One electron in LiHe₂⁶⁺, with neighbouring nuclei 1.2 bohr apart

Nuclei of charges 2, 3 and 2 are fixed in that order on a line, 1.2 bohr apart. In atomic units and in the continuum, an electron has h = −∇²/2 − Σ Zₖ/rₖ. Bound its lowest level E.

Final and intermediate bounds are rounded outwards (lower ones down, upper ones up), with their coefficients rounded in the safe direction. Gaps come from the printed bounds.

1. The united atom. With kinetic shares 2/7, 3/7, 2/7, h is an average of atoms of charge 7, so E ≥ −7²/2 = −24.5.

2. One function on each nucleus. With K = (κ² − ∇²)/2, each 1/rₖ is K/κ on e^(−κrₖ) and at most K/(2κ) on its K-orthogonal complement (Coulomb Sturmians). In K's inner product their normalized overlap is S = (1 + κd)e^(−κd) at distance d. So h's nth level is at least −κ²/2 if Σ Zₖ + λₙ ≤ 2κ, where λₙ is the nth largest eigenvalue of SₖₗZₗ.
At κ = 5.01, S is at most 0.0172 (d = 1.2) and 0.0001 (d = 2.4), and λ₁ is at most the largest row sum with the weights 0.051, 1, 0.051:
nuclei 1 and 3: 2 + (3·0.0172 + 0.102·0.0001)/0.051 ≤ 3.012
nucleus 2: 3 + 0.204·0.0172 ≤ 3.004
As 7 + 3.012 ≤ 2·5.01, E ≥ −5.01²/2 ≥ −12.551.

3. A ball around each nucleus. For any vector field F, −∇² ≥ div F − F². Take F outward, of size Z(1 − x²) with x = r/a, in disjoint balls of radius a, and zero outside. In a ball that leaves the potential −W, with W ≤ Z²(1 − x²)²/2 + 2Zx/a + Σ Zₖ/(dₖ − ax), summed over the other nuclei at distances dₖ. That sum is convex, so it lies below its chord. The resulting quartic is convex for x ≥ 0.6, and below that x² − x⁴/2 ≥ 0.82x². Outside the balls the attraction is harmonic, so it peaks on a surface, where it's below W. Hence E ≥ −max W.
Nuclei 1 and 3, a = 0.54: the chord runs from 3/1.2 + 2/2.4 ≤ 3.334 to 3/0.66 + 2/1.86 ≤ 5.621, so
W ≤ 5.334 + 9.695x − 4x² + 2x⁴ ≤ max(5.334 + 0.6·9.695 − 0.36·3.28, 13.029) = 13.029.
Nucleus 2, a = 0.66: the chord runs from 4/1.2 ≤ 3.334 to 4/0.54 ≤ 7.408, so
W ≤ 7.834 + 13.17x − 9x² + 9x⁴/2 ≤ max(7.834 + 0.6·13.17 − 0.36·7.38, 16.504) = 16.504.
So E ≥ −16.504.

4. A trial state. Put e^(−s) at nucleus 2, with s = 3r. Its kinetic energy is (1/2)·3², and its potential is 3·v(s), with v = 1/s − (1/s + 1)e^(−2s).
Charge 3 at the centre: v = 1.
Charge 4 at distance 1.2: s = 3.6 and v ≥ 0.27682.
So E ≤ (1/2)·3² − 3·(3 + 4·0.27682) ≤ −7.821.

Result: −12.551 ≤ E ≤ −7.821. Relative to the trial state's total binding, 7.821, the gaps are 213% (united atom), 60.5% (Sturmians) and 111% (balls). The nuclei repel by 12/1.2 + 4/2.4 ≥ 11.666, so the total is at least −0.885, above the −9/2 of separated nuclei.

Second case. Nuclei of charges 2, 3 and 2 are fixed in that order on a line, 2 bohr apart.

1. The united atom. As in the last case.

2. A ball around each nucleus.
Nuclei 1 and 3, a = 0.9: the chord runs from 3/2 + 2/4 = 2 to 3/1.1 + 2/3.1 ≤ 3.373, so
W ≤ 4 + 5.818x − 4x² + 2x⁴ ≤ max(4 + 0.6·5.818 − 0.36·3.28, 7.818) = 7.818.
Nucleus 2, a = 1.1: the chord runs from 4/2 = 2 to 4/0.9 ≤ 4.445, so
W ≤ 6.5 + 7.900x − 9x² + 9x⁴/2 ≤ max(6.5 + 7.900²/(4·7.38), 9.9) = 9.9.
So E ≥ −9.9.

3. A trial state. Put e^(−s) at nucleus 2, with s = 3r. Its kinetic energy is (1/2)·3², and its potential is 3·v(s), with v = 1/s − (1/s + 1)e^(−2s).
Charge 3 at the centre: v = 1.
Charge 4 at distance 2: s = 6 and v ≥ 0.16665.
So E ≤ (1/2)·3² − 3·(3 + 4·0.16665) ≤ −6.499.

Result: −9.9 ≤ E ≤ −6.499. Relative to the trial state's total binding, 6.499, the gaps are 277% (united atom) and 52.3% (balls). The nuclei repel by 12/2 + 4/4 = 7, so the total is at least −2.9, above the −9/2 of separated nuclei.

Third case. Nuclei of charges 2, 3 and 2 are fixed in that order on a line, 3 bohr apart.

1. The united atom. As in the last case.

2. A ball around each nucleus.
Nuclei 1 and 3, a = 1.35: the chord runs from 3/3 + 2/6 ≤ 1.334 to 3/1.65 + 2/4.65 ≤ 2.249, so
W ≤ 3.334 + 3.878x − 4x² + 2x⁴ ≤ max(3.334 + 3.878²/(4·3.28), 5.212) = 5.212.
Nucleus 2, a = 1.65: the chord runs from 4/3 ≤ 1.334 to 4/1.35 ≤ 2.963, so
W ≤ 5.834 + 5.266x − 9x² + 9x⁴/2 ≤ max(5.834 + 5.266²/(4·7.38), 6.6) ≤ 6.774.
So E ≥ −6.774.

3. A trial state. Put e^(−s) at nucleus 2, with s = 3r. Its kinetic energy is (1/2)·3², and its potential is 3·v(s), with v = 1/s − (1/s + 1)e^(−2s).
Charge 3 at the centre: v = 1.
Charge 4 at distance 3: s = 9 and v ≥ 0.11111.
So E ≤ (1/2)·3² − 3·(3 + 4·0.11111) ≤ −5.833.

Result: −6.774 ≤ E ≤ −5.833. Relative to the trial state's total binding, 5.833, the gaps are 320% (united atom) and 16.1% (balls). The nuclei repel by 12/3 + 4/6 ≥ 4.666, so the total is at least −2.108, above the −9/2 of separated nuclei.